A moment bootstrap for the Hubbard model on the simple cubic lattice at n = 1/3

Spin-½ electrons move on an infinite three-dimensional lattice. The bond vectors, in the lattice basis, are (1,0,0), (0,1,0), (0,0,1). Each site has six bonds.

  H = −Σ_bonds t T_ij + Σ_sites U d_i,

with T_ij = Σ_σ (c†_iσ c_jσ + h.c.), n_i = n_i↑ + n_i↓ and d_i = n_i↑ n_i↓. Here t = 1 and U = 8. There are n = 1/3 electrons per site, and e is the ground-state energy per site. Which families of operators raise the lower bound on e most?

Bounds on e are rounded outwards (lower ones down, upper ones up), and a tiny safety margin can shift even round values. Gaps and percentages come from the rounded bounds.

For any operators O_a, the matrix ⟨O_a† O_b⟩ is positive semidefinite. The expectation values (moments) of a ground state averaged over the symmetries of H obey this. So the least energy of all symmetric moments that do, and that have the given density, is a lower bound, which a sum of squares certifies. Sites are named by position, so 100 is the site at (1,0,0). The equation of motion
  [c↑(111), H] = −[c↑(011) + c↑(101) + c↑(110) + c↑(112) + c↑(121) + c↑(211)] + 8 n↓(111) c↑(111)
suggests which O to try.

Positive density matrices on single bonds, kept throughout, give e ≥ −2.0001. At that optimum the amplitudes g = ⟨c†_i↑ c_j↑⟩ around a site have Σg² = 6 × 0.167² ≈ 0.167, above Pauli's limit ⟨n↑⟩(1 − ⟨n↑⟩) = 0.167 × 0.833 ≈ 0.139. Operators are taken from windows: those of radius 0 to 2, counted in bonds, around the sites 000 001 hold 2, 12 and 38 sites. Taking as O every c_i and c†_i in the largest window gives −1.3562. That optimum has Σg² = 6 × 0.113² ≈ 0.077. The site is empty, spin up, spin down or doubly occupied with probabilities 0.667, 0.1665, 0.1665 and 0, for which Cauchy–Schwarz allows 0.1665(√0.667 + √0)² ≈ 0.111. Adding b_iσ = (2n_i,−σ − 1)c_iσ gives −1.2877. With windows of radius 0, 1 and 2 this bound is −2.0001, −1.3938 and −1.2877.

Upper bounds come from trial states. Uncorrelated sites, filled at random so as to minimize just the on-site terms, have energy 0. A Hartree–Fock state with no appreciable local spins and about equal densities on all sites gives e ≤ −1.0018. Separate rods holding 2/3 of the bonds, in matrix-product states of bond dimension 50, give e ≤ −0.8639. A gap is the distance from a lower bound to −1.0018, relative to the energy 1.0018 gained over the uncorrelated sites.

Each round now tries every remaining family and keeps the best. One-site operators fill the window of radius 2, and the others that of radius 1, which has 15 bonds. Here a pair i, j is a bond; l is two bonds from i; ñ_i = n_i − 1; S is the spin. Adjoints and all spin components are included. The 4-site ρ is the density matrix of the sites 000 001 010 011. A ground state also has ⟨[H, O]⟩ = 0, which is tried for number-conserving O of low degree whose equation needs no new moments. Each entry is the rise of the rounded lower bound, in percent of the distance 0.2859 from −1.2877 to the upper bound, and 0 stands for anything under 0.05.
family | new moments at first | round 1 | round 2 | round 3 | round 4 | round 5
{n_i, n_i², S_i, c†_i c_j} | 125 | 0 | 0 | 0 | 0 | 0
{c_i c_i, c_i c_j} | 44 | 0 | 0 | 0 | 0 | 0
ñ_i c_j | 75 | 8.2 | 0.4 | 0.5 | kept | kept
S_i c_j | 93 | 14.0 | kept | kept | kept | kept
c†_i c_j c_j | 75 | 0.1 | 0.3 | 0.4 | 0.8 | kept
S_i S_j | 24 | 0 | 0 | 0 | 0 | 0
{c†_i b_j, b†_i b_j} | 175 | 0 | 0 | 0 | 0 | 0
c†_i c_l | 103 | 0 | 0 | 0 | 0 | 0
S_i c_l | 248 | 2.2 | 0.6 | kept | kept | kept
4-site ρ | 162 | 0 | 0.4 | 0.2 | 0 | 0
⟨[H, O]⟩ = 0 | 0 | no equations | no equations | no equations | no equations | 0.3
Most of what ñ_i c_j offered in round 1 is also supplied by S_i c_j. Most of what S_i c_l offered in round 1 is also supplied by S_i c_j.

In the ladder each row adds to those above it. The last columns are some uncertified means at one optimum. Sums and limits use their unrounded values.
added | moments | largest matrix | seconds for this solve alone | lower bound | gap | d_i | T_ij | S_i·S_j | Σg² | its Cauchy–Schwarz limit
bonds only | 10 | 4 | <0.1 | −2.0001 | 99.7% | 0.000 | 0.667 | 0.000 | 0.167 | 0.111
c_i | 24 | 38 | <0.1 | −1.3562 | 35% | 0.000 | 0.452 | −0.018 | 0.077 | 0.111
b_i | 52 | 76 | 0.1 | −1.2877 | 29% | 0.001 | 0.432 | −0.089 | 0.070 | 0.120
S_i c_j | 145 | 106 | 0.5 | −1.2478 | 25% | 0.006 | 0.432 | −0.007 | 0.070 | 0.129
S_i c_l | 454 | 166 | 3 | −1.2460 | 24% | 0.006 | 0.432 | −0.017 | 0.070 | 0.130
ñ_i c_j | 601 | 196 | 7 | −1.2447 | 24% | 0.007 | 0.432 | −0.018 | 0.070 | 0.130
c†_i c_j c_j | 768 | 226 | 9 | −1.2425 | 24% | 0.007 | 0.432 | −0.018 | 0.070 | 0.130
⟨[H, O]⟩ = 0 | 768 | 226 | 10 | −1.2415 | 24% | 0.008 | 0.434 | −0.018 | 0.071 | 0.131
all the others at once | 1715 | 272 | 27 | −1.2412 | 24% | 0.008 | 0.434 | −0.018 | 0.071 | 0.131

From the bound −1.2415 after round 5, leaving out c_i costs 0.1844; b_i costs 0.0363; S_i c_j costs 0.0183; ñ_i c_j costs 0.0033; c†_i c_j c_j costs 0.0032; S_i c_l costs 0.0024; ⟨[H, O]⟩ = 0 costs 0.0010.

The gap 0.2394 of the best bound splits among the terms of H by the difference of their uncertified means:
term | coefficient per site | mean in the bound | in the best trial state | part of the gap
d_i | 8 | 0.00756 | 0.02778 | 0.1618
T_ij | −3 | 0.43388 | 0.40803 | 0.0776

Result: −1.2412 ≤ e ≤ −1.0018, a gap of 24%.